Masses 1, 4 and 4 with charges 1, 1 and 3 in a 2D trap, at coupling 0.2

In the 2D continuum (ħ = 1), with no exchange symmetry imposed,
H = p₁²/2 + p₂²/8 + p₃²/8 + r₁²/2 + r₂²/2 + 3r₃²/2 + 0.2/r₁₂ + 0.6/r₁₃ + 0.6/r₂₃.
Bound the lowest energy E.

Final and intermediate bounds are rounded outwards (lower ones down, upper ones up), with their coefficients rounded in the safe direction. Gaps come from the printed bounds.

1. No repulsion. Dropping the positive repulsion leaves independent oscillators, so E ≥ (1 + 1/2 + √3/2) ≥ 2.366.

2. Tangents. By convexity in r², g/r ≥ 3g/(2d) − gr²/(2d³):
d = 1.4: 0.2/r₁₂ ≥ 0.2142 − 0.073r₁₂²/2
d = 1.3: 0.6/r₁₃ ≥ 0.6923 − 0.274r₁₃²/2
d = 1.1: 0.6/r₂₃ ≥ 0.8181 − 0.451r₂₃²/2
The potential is then at least 1.7246 + Σ Kᵢⱼrᵢ·rⱼ/2, with K = [0.653, 0.073, 0.274; 0.073, 0.476, 0.451; 0.274, 0.451, 2.275].

3. A sum of squares. For symmetric B and the mass matrix M, Σ ‖(∇ⱼ + (Br)ⱼ)ψ‖²/(2mⱼ) ≥ 0 says that the kinetic energy plus r·BM⁻¹Br/2 is at least Σ Bᵢᵢ/mᵢ. B = [0.79, 0.05, 0.18; 0.05, 1.28, 0.42; 0.18, 0.42, 2.95] leaves
K − BM⁻¹B = [0.020175, −0.0014, −0.0062; −0.0014, 0.0198, −0.00215; −0.0062, −0.00215, 0.022875],
which is diagonally dominant, hence nonnegative. Dropping it, E ≥ 1.7246 + (0.79 + 1.28/4 + 2.95/4) ≥ 3.572.

4. A Gaussian trial state. In exp(−r·Cr/20), ⟨pᵢ²⟩ = Cᵢᵢ/10, and each Cartesian component has the covariance 5C⁻¹. A component of rᵢⱼ has the variance σ² = 5(C⁻¹ᵢᵢ + C⁻¹ⱼⱼ − 2C⁻¹ᵢⱼ), and ⟨1/rᵢⱼ⟩ = √(π/2)/σ. Take C = [7, 1, 2; 1, 12, 5; 2, 5, 28], whose leading minors are 7, 83, 2121, with C⁻¹ = [311, −18, −19; −18, 192, −33; −19, −33, 83]/2121.
Kinetic energy: 0.05(7 + 12/4 + 28/4) = 0.85
Trap: 5(311 + 192 + 3·83)/2121 ≤ 1.7728
Repulsion: √(212.1π)·(0.2/√539 + 0.6/√432 + 0.6/√341) ≤ 1.8063
So E ≤ 0.85 + 1.7728 + 1.8063 ≤ 4.430.

Result: 3.572 ≤ E ≤ 4.430. The gap is 41.6% of the trial energy's rise above step 1, 2.064.

Second case. With no exchange symmetry imposed,
H = p₁²/2 + p₂²/8 + p₃²/8 + r₁²/2 + r₂²/2 + 3r₃²/2 + 0.5/r₁₂ + 1.5/r₁₃ + 1.5/r₂₃.

1. No repulsion. As in the last case.

2. Tangents. By convexity in r², g/r ≥ 3g/(2d) − gr²/(2d³):
d = 1.6: 0.5/r₁₂ ≥ 0.4687 − 0.123r₁₂²/2
d = 1.5: 1.5/r₁₃ ≥ 1.5 − 0.445r₁₃²/2
d = 1.4: 1.5/r₂₃ ≥ 1.6071 − 0.547r₂₃²/2
The potential is then at least 3.5758 + Σ Kᵢⱼrᵢ·rⱼ/2, with K = [0.432, 0.123, 0.445; 0.123, 0.33, 0.547; 0.445, 0.547, 2.008].

3. A sum of squares. B = [0.63, 0.09, 0.33; 0.09, 0.96, 0.57; 0.33, 0.57, 2.69] leaves
K − BM⁻¹B = [0.00585, −0.002325, 0.00235; −0.002325, 0.010275, −0.002825; 0.00235, −0.002825, 0.00885],
which is diagonally dominant, hence nonnegative. Dropping it, E ≥ 3.5758 + (0.63 + 0.96/4 + 2.69/4) ≥ 5.118.

4. A Gaussian trial state. Take C = [6, 1, 4; 1, 8, 6; 4, 6, 26], whose leading minors are 6, 47, 926, with C⁻¹ = [172, −2, −26; −2, 140, −32; −26, −32, 47]/926.
Kinetic energy: 0.05(6 + 8/4 + 26/4) = 0.725
Trap: 5(172 + 140 + 3·47)/926 ≤ 2.4461
Repulsion: √(92.6π)·(0.5/√316 + 1.5/√271 + 1.5/√251) ≤ 3.6488
So E ≤ 0.725 + 2.4461 + 3.6488 ≤ 6.820.

Result: 5.118 ≤ E ≤ 6.820. The gap is 38.2% of the trial energy's rise above step 1, 4.454.

Third case. With no exchange symmetry imposed,
H = p₁²/2 + p₂²/8 + p₃²/8 + r₁²/2 + r₂²/2 + 3r₃²/2 + 1/r₁₂ + 3/r₁₃ + 3/r₂₃.

1. No repulsion. As in the last case.

2. Tangents. By convexity in r², g/r ≥ 3g/(2d) − gr²/(2d³):
d = 2: 1/r₁₂ ≥ 0.75 − 0.125r₁₂²/2
d = 1.8: 3/r₁₃ ≥ 2.5 − 0.515r₁₃²/2
d = 1.7: 3/r₂₃ ≥ 2.6470 − 0.611r₂₃²/2
The potential is then at least 5.897 + Σ Kᵢⱼrᵢ·rⱼ/2, with K = [0.36, 0.125, 0.515; 0.125, 0.264, 0.611; 0.515, 0.611, 1.874].

3. A sum of squares. B = [0.55, 0.06, 0.43; 0.06, 0.69, 0.73; 0.43, 0.73, 2.49] leaves
K − BM⁻¹B = [0.010375, 0.003175, −0.000125; 0.003175, 0.00815, 0.00485; −0.000125, 0.00485, 0.00585],
which is diagonally dominant, hence nonnegative. Dropping it, E ≥ 5.897 + (0.55 + 0.69/4 + 2.49/4) = 7.242.

4. A Gaussian trial state. Take C = [5, 1, 5; 1, 6, 7; 5, 7, 24], whose leading minors are 5, 29, 371, with C⁻¹ = [95, 11, −23; 11, 95, −30; −23, −30, 29]/371.
Kinetic energy: 0.05(5 + 6/4 + 24/4) = 0.625
Trap: 5(95 + 95 + 3·29)/371 ≤ 3.7332
Repulsion: √(37.1π)·(1/√168 + 3/√170 + 3/√184) ≤ 5.7047
So E ≤ 0.625 + 3.7332 + 5.7047 ≤ 10.063.

Result: 7.242 ≤ E ≤ 10.063. The gap is 36.7% of the trial energy's rise above step 1, 7.697.